Which solvable potential comes closest to the Gaussian well?

In the continuum in three dimensions, H = −∇² + V(r) (ħ = 1, mass ½), with V(r) = −10e^(−r²). With n radial nodes, bound the level (n = 0, ℓ = 0) by pointwise comparison with solvable potentials. Errors, in brackets, are relative to the binding energy.

Bounds are rounded outwards (lower ones down, upper ones up). Errors and the gap come from the printed numbers.

Let U be V plus the centrifugal term. If U − W ≥ c everywhere, min–max puts each level above c plus W's level, and U − W ≤ c puts it below. Each c is proved in interval arithmetic, for rounded parameters. Only some of the forms tried are listed. On each side the last is the best, leaving aside any that barely improves on a simpler one. Errors are measured from the middle of the node count's interval.

For n = 0, ℓ = 0, U = −10e^(−r²), and a validated node count gives −2.5435 < E < −2.5434.
- The Coulomb form, W = s(s − 1)/r² − b/r, has the level −b²/(2n + 2s)². With s = 1 and b = 3.23: W = −3.23/r and U − W ≥ −1.599, tightest at r ≈ 0.62. Adding −(3.23/2)² ≈ −2.608 gives E ≥ −4.21 (66%).
- The Pöschl–Teller form, W = α²s(s − 1)/sinh²(αr) − α²b(b + 1) sech²(αr), has the level −α²(b − s − 2n)² if b > s + 2n. With α = 1.1, s = 1 and b = 2.49: W = −10.515021 sech²(1.1r) and U − W ≥ −0.014, tightest at r ≈ 0.73 and ∞. Adding −(1.1·1.49)² ≈ −2.6863 gives E ≥ −2.71 (6.5%).
- From below, the search found no gain from moving s away from 1 in the Coulomb form.
- The oscillator form, W = s(s − 1)/r² + b²r², has the level b(4n + 2s + 1). With s = 1 and b = 2.28: W = 5.1984r² and U − W ≤ −8.599, tightest at r ≈ 0.81. Adding 2.28·3 ≈ 6.840 gives E ≤ −1.75 (31%).
- Pöschl–Teller, with α = 0.98, s = 1.01 and b = 2.99: W = 0.00970004/sinh²(0.98r) − 11.45766804 sech²(0.98r) and U − W ≤ 1.2829, tightest at r ≈ 0.37. Adding −(0.98·1.98)² ≈ −3.7652 gives E ≤ −2.482 (2.4%).
- From above, the search found no gain from moving s away from 1 in the oscillator form.
The gap is 9.0%. This is how far the two best curves lie from U:
r | 0.21 | 0.45 | 0.79 | 1.3 | 1.9
probability inside r | 2% | 15% | 50% | 86% | 98%
Pöschl–Teller, below | 0.419 | 0.155 | 0.006 | 0.324 | 0.368
Pöschl–Teller, above | 0.092 | 0.007 | 0.027 | 0.047 | 0.500